14 bosons in a double well with attraction: bounds from sums of squares

14 bosons share two modes, with hopping 4 and on-site interaction U = −1. S_z is half the population difference, and a constant is dropped. On the 15 states of S = 7, with [S_x, S_y] = iS_z,
H = −S_z² − 8 S_x.
Bound the lowest eigenvalue E.

Bounds are rounded outwards (lower ones down, upper ones up). Gaps and percentages come from the printed numbers, unless stated otherwise.

A coherent state along the unit vector n has ⟨S_x²⟩ = 45.5 n_x² + 3.5, so ⟨H⟩ = −45.5 n_z² − 56 n_x − 3.5. At n = (0.62, 0, √0.6156), E ≤ −66.229. At the unrounded minimum the curvatures of ⟨H⟩/S are 8.077 and 13.00, so harmonic fluctuations would lower its −66.2308 by (√13.00 − √8.077)²/4, to −66.3766 (uncertified). With m the projection on the unrounded best n, the states m = 6 and 5 lie 10.5 and 20.2 above m = 7, and |⟨7|H|5⟩| ≈ 1.81. Mixing m ≥ 5 gives E ≤ −66.3954, m ≥ 3 gives E ≤ −66.4193 and m ≥ −1 gives E ≤ −66.4288.

Berezin–Lieb. H is an integral over coherent-state projectors, which resolve the identity, of a function found by S_x → 8 n_x and S_x² → 8·8.5 n_x² − 4. So E is at least that function's minimum on the sphere. The function is −68 n_z² − 64 n_x + 4. Adding 68 (n² − 1) and completing squares, E ≥ 4 − 68 − 32²/68 ≥ −79.059.

Real squares. Adding 1 times the Casimir S_x² + S_y² + S_z² = 56 gives H + 56 = S_x² + S_y² − 8 S_x. Completing each square, E ≥ −56 − 4² ≥ −72.000. Equality would need the sharp values S_x = 4 and S_y = 0, against ΔS_y ΔS_z ≥ |⟨S_x⟩|/2 = 2.

Complex squares are positive too, and bring in the commutators:
A = 1.0025 S_x − 3.975, A†A = 1.00500625 S_x² − 7.969875 S_x + 15.800625,
B = 0.0025 S_z − 0.05 iS_y, B†B = 0.0025 S_y² + 0.00000625 S_z² − 0.000125 S_x.
With 1.0025 times the Casimir,
H + 56.14 = 1.0025 S_x² + 1.0025 S_y² + 0.0025 S_z² − 8 S_x = A†A/1.0025 + B†B/0.0025 + r S_y² − 3.975²/1.0025,
where r = 1.0025 − 0.05²/0.0025 ≈ 0.0025 > 0. So E ≥ −56.14 − 3.975²/1.0025 ≥ −71.902.

Diagonalization gives E ≤ −66.532990, which is about 0.302 below the best coherent state's −66.2308. Gaps are shares of that 0.302. The ground state's unrounded moments give ⟨A†A/1.0025⟩ ≈ 3.4, ⟨B†B/0.0025⟩ ≈ 2.0 and ⟨r S_y²⟩ ≈ 0.0053. The harmonic estimate is too high by 52%. The best sums of squares of polynomials of degree d in the spin give these bounds, beside the (uncertified) moments of their dual solutions. Each row has its own certificate, which isn't printed, so d = 1 can beat the rounded squares above.
d | operators | E ≥ | gap | ⟨S_x²⟩ | ⟨S_y²⟩ | ⟨S_z²⟩ | ⟨S_x⟩ | time
1 | 4 | −71.900961 | 1777% | 15.73 | 0.10 | 40.18 | 3.97 | 20 ms
2 | 9 | −66.638819 | 35% | 23.90 | 1.95 | 30.14 | 4.56 | 40 ms
3 | 16 | −66.537248 | 1.4% | 23.78 | 2.13 | 30.09 | 4.56 | 0.1 s
4 | 25 | −66.532992 | 0.00066% | 23.81 | 2.13 | 30.06 | 4.56 | 0.4 s
exact | – | −66.532991 | – | 23.81 | 2.13 | 30.06 | 4.56 | –

For other spins, with the linear terms multiplied by S/7, the energy, that scale and each method's gap are below. The row S = 7 uses the figures above, and the others unrounded ones.
S | E ≤ | scale | Berezin–Lieb | real squares | d = 1 | d = 2
7/2 | −17.360 | 0.444 | 1463% | 539% | 520% | 1.5%
7 | −66.532 | 0.302 | 4148% | 1810% | 1777% | 35%
14 | −262.661 | 0.291 | 8334% | 3893% | 3855% | 53%
28 | −1045.161 | 0.507 | 9369% | 4505% | 4482% | 26%